Bose–Hubbard model on the dimerized chain at filling 1

Each site of the infinite dimerized chain (odd and even bonds alternate) holds any number of bosons, n = b†b. A site has 1 odd bond and 1 even bond.
H = −Σ_odd K_ij − ¼ Σ_even K_ij + Σ u_i, with K_ij = b_i†b_j + h.c. and u = 2n(n − 1).
Bound e, the lowest energy per site at mean density ⟨n⟩ = 1.

Bounds and percentage ranges are rounded outwards (lower ends down, upper ends up). Gaps and other percentages come from the printed numbers.

Anderson's bound writes H as a sum of overlapping cluster Hamiltonians h, each at least its lowest level. A chemical potential handles the density: replacing u by v = u − 0.1n shifts e by −0.1. Each h conserves N = Σ n, so small N can be diagonalized (levels at or near the minimum are rounded down, to certified floors). For the tail of large N, h is bounded by a sum of one-site floors, since ±K_ij ≤ n_i + n_j.
An odd bond has h = −K₁₂ + 0.8(v₁ + v₂). On |1, 1⟩, |2, 0⟩ (symmetrized) it is [−0.16, −2; −2, 3.04]. For N = 0…2 the lowest levels are 0, −1.08, −1.12125. For whole n the floor is 1.6n² − 2.68n ≥ 2n − 3.08 on each end, so h ≥ 2N − 6.16, which is at least −0.16 from N = 3 on.
An even bond has 1/4 times the h of an odd bond.
So e ≥ 0.1 + 1/2 × (−1.12125) + 1/2 × (−0.28032) ≥ −0.6008.

For the star of bonds around a site, let h be 0.66u − 0.96n at the centre, plus 0.33u − 0.36n − 0.5K for its odd neighbour, plus 0.01u + 0.05n − 0.125K for its even neighbour. For N = 0…6 the lowest levels are 0, −1.2522, −1.7581, −1.75831, −1.7161, −1.6327, −1.509, and none is below −1.3455 from there to N = 10. For whole n the floor is 1.32n² − 2.905n ≥ 0.3n − 1.885 on the centre, 0.66n² − 1.52n ≥ 0.3n − 1.16 on one tip and 0.02n² − 0.095n ≥ 0.3n − 1.95 on one tip, so h ≥ 0.3N − 4.995, which is at least −1.695 from N = 11 on. The stars add up to H with u replaced by u − 1.27n, so e ≥ 1.27 − 1.75831 ≥ −0.4884.

Trial states bound e from above. The best Gutzwiller product of one-site states that was found has probabilities P(0), P(1), … ≈ 0.131, 0.741, 0.124, 0.004, <0.001, … with |⟨b⟩| = 0.78. From its unrounded amplitudes, on-site energy 0.5394 and hopping −0.7558 give e ≤ −0.2164. Products of clusters of 2 sites, holding all the odd bonds, give −0.4142. A pair gas starts from n = 1 everywhere, with energy 0. Exciting a bond to (|2, 0⟩ + |0, 2⟩)/√2 costs Δ = 4, with matrix element τ = 2 and 1/2 on odd and even bonds. Let ψ be the square root of a distribution that excites disjoint bonds with weight y² each, y = 0.41 and 0.088. As ψ ≥ 0 and no off-diagonal element of H is positive, other hops can be dropped, and a bond that is excited with probability w adds at most w(Δ − 2τ/y). The monomer–dimer recursion gives w ≥ 0.14228 and 0.0056541. With 1/2 and 1/2 bonds per site that adds at most −0.4303, so e ≤ −0.4303. Matrix-product states of bond dimension 2, 4, 8 and 12 give −0.3469, −0.4521, −0.4526 and −0.4527.

In the table, a cluster's bonds first have equal weights within a class, each with its share of its ends. Then each u, n and bond gets its own weight. The chemical potential is optimized for every entry. Sectors up to the listed N are certified one by one, on symmetric states, which hold the lowest level by Perron–Frobenius. An asterisk means that the tail's floor is reached, so a higher N could do better. Reweighting the 7 consecutive sites stalled, so that entry repeats the equal weights' bound. Gaps from the reweighted bounds to −0.4527 are relative to T = 0.793, the size of the hopping energy in the matrix-product state.
clusters | sites | N ≤ | states in the largest sector | e ≥ (equal) | e ≥ (reweighted) | gap | seconds
bonds | 2, 2 | 24 | 13 | −0.6008 | −0.6008 | 19% | 0.2
stars | 3 | 12 | 91 | −0.5106 | −0.4878* | 4.4% | 0.5
4 consecutive sites | 4, 4 | 16 | 489 | −0.4918 | −0.4720 | 2.4% | 2
5 consecutive sites | 5 | 19 | 8855 | −0.4812 | −0.4603* | 0.96% | 7
6 consecutive sites | 6, 6 | 23 | 49140 | −0.4756 | −0.4574* | 0.59% | 86
7 consecutive sites | 7 | 19 | 177100 | −0.4717 | −0.4717 | 2.4% | 480
8 consecutive sites | 8, 8 | 14 | 58200 | −0.4690 | −0.4557* | 0.38% | 41

For the 8 consecutive sites, leaving the weights of n, of u or of the bonds unoptimized gives −0.4626, −0.4667 or −0.4647. With all weights free, also making equivalent sites agree on every P(n) up to n = 4 gives −0.4543. Thus −0.4543 ≤ e ≤ −0.4527, and the Gutzwiller bound is too high by 29% to 30% of T.

With the hopping scaled by s, using reweighted 4 consecutive sites:
s | e ≥ | Gutzwiller e ≤ | its largest |⟨b⟩|
1/4 | −0.0330 | 0.0000 | 0
1/2 | −0.1287 | 0.0000 | 0
3/4 | −0.2788 | −0.0564 | 0.63
5/4 | −0.6964 | −0.4239 | 0.84
3/2 | −0.9427 | −0.6574 | 0.88
2 | −1.4756 | −1.1685 | 0.92
As e is concave in s, the true hopping energy at s = 1 is at least (−0.6964 + 0.4527)/0.25 = −0.9748 and at most (−0.4527 + 0.2788)/0.25 = −0.6956.